Magnetization steps of spins 1 on a 10-site fragment of the face-centred cubic lattice

All 10 sites have spin s = 1. H = Σ J Sᵢ·Sⱼ over 15 bonds:
J = 1 on 1–4, 1–5, 2–6, 2–7, 3–4, 3–7, 3–8, 4–5, 4–8, 4–9, 5–9, 6–7, 6–10, 7–8, 7–10
Bound the lowest energy E(S) of each total spin. With M the total Sᶻ, which M are provably the ground state's in H − hM?

Bounds on E(S) are rounded outwards (lower ones down, upper ones up), and the largest ε is rounded up. Gaps, steps and percentages come from the printed numbers.

The polarized state has E(10) = 15×1 = 15. A magnon Σ uᵢS⁻ᵢ lowers this by ε if εuᵢ = Σⱼ J sⱼ(uᵢ − uⱼ). Here Σⱼ J sⱼ is 2 on {1,2,9,10}, 3 on {3,5,6,8} and 5 on {4,7}, which leads to ε(ε − 2)²(ε − 4)³(ε² − 6ε + 2)(ε² − 8ε + 10) = 0. The largest ε is the top root of ε² − 8ε + 10, just under 6.4495. With each spin split into 2s spins 1/2, magnons are bosons whose hard cores and SᶻSᶻ repulsion (J > 0) only raise the energy, so E(10 − k) ≥ 15 − 6.4495k, and ε is the saturation field.

For S = 6, split H − 3.4M into solvable pieces, whose minima add up to a lower bound. S(A) sums the spins on the sites A, and a ⊗ b → c gives the sizes of two spins and of their sum. M′ is a piece's own M:
  0.1 S₄·S(1,3,9) − 0.1M′ is least at 1 ⊗ 3 → 2: 0.1×(−4) − 0.1×2 = −0.6; likewise S₄·S(1,8,9), S₇·S(2,3,10) and S₇·S(2,8,10)
  0.2 S₄·S(1,3,8,9) − 0.6M′ is least at 1 ⊗ 4 → 3: 0.2×(−5) − 0.6×3 = −2.8; likewise S₇·S(2,3,8,10)
  0.2 S₄·S(1,3,5,8,9) is least at 1 ⊗ 5 → 4: 0.2×(−6) = −1.2; likewise S₇·S(2,3,6,8,10)
  0.6 S₅·S(1,9) − 1.8M′ is least at 1 ⊗ 2 → 2: 0.6×(−1) − 1.8×2 = −4.2; likewise S₆·S(2,10)
  0.2 S(1,4,5)² − 0.8M′ is least at spin 1: 0.2×2 − 0.8×1 = −0.4; likewise S(2,6,7)², S(4,5,9)² and S(6,7,10)²
  0.25 S(3,4,8)² − M′ is least at spin 1: 0.25×2 − 1×1 = −0.5; likewise S(3,7,8)²
Bonds in several pieces get their full J: 0.4 + 2×0.2 + 2×0.1 = 1 on 1–4; 0.6 + 0.4 = 1 on 1–5; 0.5 + 2×0.2 + 0.1 = 1 on 3–4; 2×0.5 = 1 on 3–8; 2×0.4 + 0.2 = 1 on 4–5 (and bonds equivalent by symmetry). The pieces' fields total 1.8 + 0.8 + 0.6 + 2×0.1 = 3.4 on 1, 2, 9, 10; 2×1 + 2×0.6 + 2×0.1 = 3.4 on 3, 8; 1 + 2×0.8 + 0.6 + 2×0.1 = 3.4 on 4, 7; 1.8 + 2×0.8 = 3.4 on 5, 6. Subtract the squares' s(s+1) terms, 7.8. The sum is −4×0.6 − 2×2.8 − 2×1.2 − 2×4.2 − 4×0.4 − 2×0.5 − 7.8 = −29.2, so at M = S, E(S) ≥ −29.2 + 3.4S.

A moment bound minimizes ⟨H⟩ requiring only ⟨O†O⟩ ≥ 0 for spin polynomials O of a given degree (at degree 3, scalars and vectors on connected sites), and that S² acts as S(S+1) in the moments used. From degree 2 it also uses two facts about a sector's lowest state: ⟨[H, Sᵢ·Sⱼ×Sₖ]⟩ = 0, and ⟨[O, [H, O]]⟩ ≥ 0 for O = Σ c Sᵢ·Sⱼ. At S = 6 the sizes are 14 (<0.1 s), 209 (0.1 s) and 643 (0.5 s) moments. Certified bounds on E(S), with the pieces retuned for each S:
S | multiplets | magnons ≥ | pieces ≥ | degree 1 ≥ | degree 2 ≥ | degree 3 ≥ | trial ≤
9 | 9 | 8.550 | 8.132 | −4.513 | 8.428 | 8.550 | 8.551
8 | 45 | 2.101 | 1.294 | −10.001 | 2.606 | 2.733 | 2.739
7 | 155 | −4.349 | −3.950 | −12.584 | −2.513 | −2.373 | −2.361
6 | 405 | −10.798 | −8.693 | −14.666 | −6.933 | −6.921 | −6.919
5 | 837 | −17.248 | −11.628 | −16.246 | −9.181 | −8.934 | −8.905
4 | 1398 | −23.697 | −13.966 | −17.325 | −10.922 | −10.900 | −10.898
3 | 1890 | −30.147 | −15.667 | −17.899 | −12.163 | −11.906 | −11.880
2 | 2025 | −36.596 | −16.834 | −17.929 | −12.909 | −12.885 | −12.883
1 | 1585 | −43.046 | −17.000 | −17.105 | −12.866 | −12.835 | −12.830
0 | 603 | −49.495 | −17.000 | −15.657 | −12.345 | −12.285 | −12.283

Relative to the spectrum's width, about 15 + 12.883 = 27.883, the worst gaps to the trial energies are 133% for magnons (at S = 0), 17% for pieces (at S = 0), 47% for degree 1 (at S = 9), 1.0% for degree 2 (at S = 3) and 0.10% for degree 3 (at S = 5).

M = S is lowest wherever its trial energy − hS is below the lower bound − hS′ of every other spin S′. That proves these steps below saturation:
  M = 2 between h = 0 and −11.906 + 12.883 = 0.977
  M = 4 between h = −10.898 + 11.906 = 1.008 and −8.934 + 10.898 = 1.964
  M = 6 between h = −6.919 + 8.934 = 2.015 and −2.373 + 6.919 = 4.546
  M = 7 between h = −2.361 + 6.921 = 4.56 and 2.733 + 2.361 = 5.094
  M = 8 between h = 2.739 + 2.373 = 5.112 and 8.55 − 2.739 = 5.811
  M = 9 between h = 8.551 − 2.733 = 5.818 and 15 − 8.551 = 6.449
The widest of these, at 3/5 of the full M, spans 39% of the saturation field. With the upper and lower bounds swapped, the same test shows that S = 0 and 1 are never lowest at any h ≥ 0. The table leaves M = 3 and 5 undecided.